Classical spins with Dzyaloshinskii–Moriya, pseudo-dipolar and single-ion terms on the honeycomb lattice, with J₁, D₁, P₂ and A

The infinite honeycomb lattice consists of the integer points (x, y) with x − y not divisible by 3, with metric R² = x² + xy + y². Each site has a classical unit vector S in three dimensions, and each pair of class 1 has the energy J₁ S·S′ + D₁ n·(S×S′) and each pair of class 2 has the energy P₂(n·S)(n·S′). For the separation (x, y) from S to S′, n is the shortest integer vector along (x + y, −x, −y). Each site adds A(S_x + S_y + S_z)².

class | R² | example | pairs per site
1 | 1 | (1,0) to (0,1) | 3/2
2 | 3 | (2,0) to (0,1) | 3

Bound the ground-state energy per site, E₀, for (J₁, D₁, P₂, A) = (−1, 5, 1, 3), (3, −1, 2, 1), (5, −5, 2, −1) and (−4, 6, 1, 1).

Lower bounds given as decimals are rounded down. Gaps come from the printed bounds.

The Luttinger–Tisza method relaxes |S| = 1 on every site to ⟨|S|²⟩ = 1 on average. The energy is then a quadratic form in Fourier modes, so E₀ ≥ min λ(k), where λ is the lowest eigenvalue of Λ = ½ Σ M e^(ik·r), summed over the separations r from one sublattice to another, with M the matrix of a bond S·MS′ (and twice the single-ion matrix at r = 0). Here k·r = ux + vy, and the sublattices are those of (0,1) and (1,0). The nonzero upper entries are
Λ(1x,1x) = Λ(2x,2x) = P₂(cos(2u−v) + 4cos(u+v) + cos(u−2v)) + A
Λ(1x,1y) = Λ(2x,2y) = −P₂(2cos(2u−v) + 2cos(u+v) − cos(u−2v)) + A
Λ(1x,1z) = Λ(2x,2z) = P₂(cos(2u−v) − 2cos(u+v) − 2cos(u−2v)) + A
Λ(1x,2x) = Λ(1y,2y) = Λ(1z,2z) = (1/2)J₁(e^(i(u−v)) + e^(iv) + e^(−iu))
Λ(1x,2y) = (1/2)D₁(e^(i(u−v)) − e^(iv))
Λ(1x,2z) = (1/2)D₁(e^(i(u−v)) − e^(−iu))
Λ(1y,1y) = Λ(2y,2y) = P₂(4cos(2u−v) + cos(u+v) + cos(u−2v)) + A
Λ(1y,1z) = Λ(2y,2z) = −P₂(2cos(2u−v) − cos(u+v) + 2cos(u−2v)) + A
Λ(1y,2x) = −(1/2)D₁(e^(i(u−v)) − e^(iv))
Λ(1y,2z) = (1/2)D₁(e^(iv) − e^(−iu))
Λ(1z,1z) = Λ(2z,2z) = P₂(cos(2u−v) + cos(u+v) + 4cos(u−2v)) + A
Λ(1z,2x) = −(1/2)D₁(e^(i(u−v)) − e^(−iu))
Λ(1z,2y) = −(1/2)D₁(e^(iv) − e^(−iu))

Symmetric points of the zone, with some exact eigenvalues, are:
k₁ = (0°, 0°): (6A − 3J₁)/2, (3J₁ + 6A)/2, (18P₂ − 3J₁)/2 (×2), (3J₁ + 18P₂)/2 (×2)
k₂ = (120°, 0°): −9P₂/2 (×2), and four more
k₃ = (120°, 60°): (−J₁ − 18P₂)/2, (J₁ − 18P₂)/2, and four more

For (−1, 5, 1, 3), the largest singular value of M is √51 in class 1 and 6 in class 2, and the single-ion term is at least 0, so term by term E₀ ≥ −(3/2)·√51 − 3·6 ≥ −28.72.
In floating point, λ = 15/2, −7.8402, −19/2 at the symmetric points. The least found is −19/2, at k₃. A grid of N steps along each reciprocal period misses at most B(2π/N)²/8, where B sums bounds on Λ's second derivatives in those phases. With B = 257/9, the grids N = 8, 64, 8192 (refined only where needed, in interval arithmetic) each have the least λ = −19/2, and so prove E₀ ≥ −11.8, −9.535, −9.5001, in 0.3 s.
Collinear spins with periods (1,1), (3,−3), pointing along [0,−1,1] at (1,0), (2,0); [0,1,−1] at (0,1), (0,2), have energies per site, coupling by coupling, of (−1/2, 0, −9, 0) and E = −19/2. So −9.5001 ≤ E₀ ≤ −19/2. Relative to the size of the upper bound, the gaps were 202% (terms) and 0.0011% (Luttinger–Tisza, all from the grid and rounding).

For (3, −1, 2, 1), the largest singular value of M is √11 in class 1 and 12 in class 2, and the single-ion term is at least 0, so term by term E₀ ≥ −(3/2)·√11 − 3·12 ≥ −40.98.
Here λ = −3/2, −9.1847, −39/2 at the symmetric points. The least found is −39/2, at k₃. With B = 457/9, the grids N = 8, 64, 8192 each have the least λ = −39/2, and so prove E₀ ≥ −23.5, −19.562, −19.5001.
Collinear spins with periods (1,1), (3,−3), pointing along [0,1,−1] at (1,0), (0,1); [0,−1,1] at (2,0), (0,2), have energies (−3/2, 0, −18, 0) and E = −39/2. So −19.5001 ≤ E₀ ≤ −39/2. The gaps were 110% (terms) and 0.00051% (Luttinger–Tisza, all from the grid and rounding).

For (5, −5, 2, −1), the largest singular value of M is √75 in class 1 and 12 in class 2, and the single-ion term is at least −3, so term by term E₀ ≥ −(3/2)·√75 − 3·12 − 3 ≥ −52.00.
Here λ = −21/2, −14.0777, −41/2 at the symmetric points. The least found is −41/2, at k₃. With B = 497/9, the grids N = 8, 64, 8192 each have the least λ = −41/2, and so prove E₀ ≥ −24.8, −20.567, −20.5001, in 0.1 s.
Collinear spins with periods (1,1), (3,−3), pointing along [0,1,−1] at (1,0), (0,1); [0,−1,1] at (2,0), (0,2), have energies (−5/2, 0, −18, 0) and E = −41/2. So −20.5001 ≤ E₀ ≤ −41/2. The gaps were 154% (terms) and 0.00049% (Luttinger–Tisza, all from the grid and rounding).

For (−4, 6, 1, 1), the largest singular value of M is √88 in class 1 and 6 in class 2, and the single-ion term is at least 0, so term by term E₀ ≥ −(3/2)·√88 − 3·6 ≥ −32.08.
Here λ = −3, −21/2, −11 at the symmetric points. The least found is −11.0434, at k = (81.3°, −38.7°). With B = 94/3, the grids N = 8, 64, 8192 have the least λ = −11, −11.0430, −11.0434, and so prove E₀ ≥ −13.5, −11.081, −11.0435, in 0.3 s. The eigenvector there is elliptical, with axis ratio 0.40 on the first sublattice.
Collinear spins with periods (1,1), (3,−3), pointing along [0,−1,1] at (1,0), (2,0); [0,1,−1] at (0,1), (0,2), have energies (−2, 0, −9, 0) and E = −11. So −11.0435 ≤ E₀ ≤ −11. The gaps were 192% (terms) and 0.40% (Luttinger–Tisza).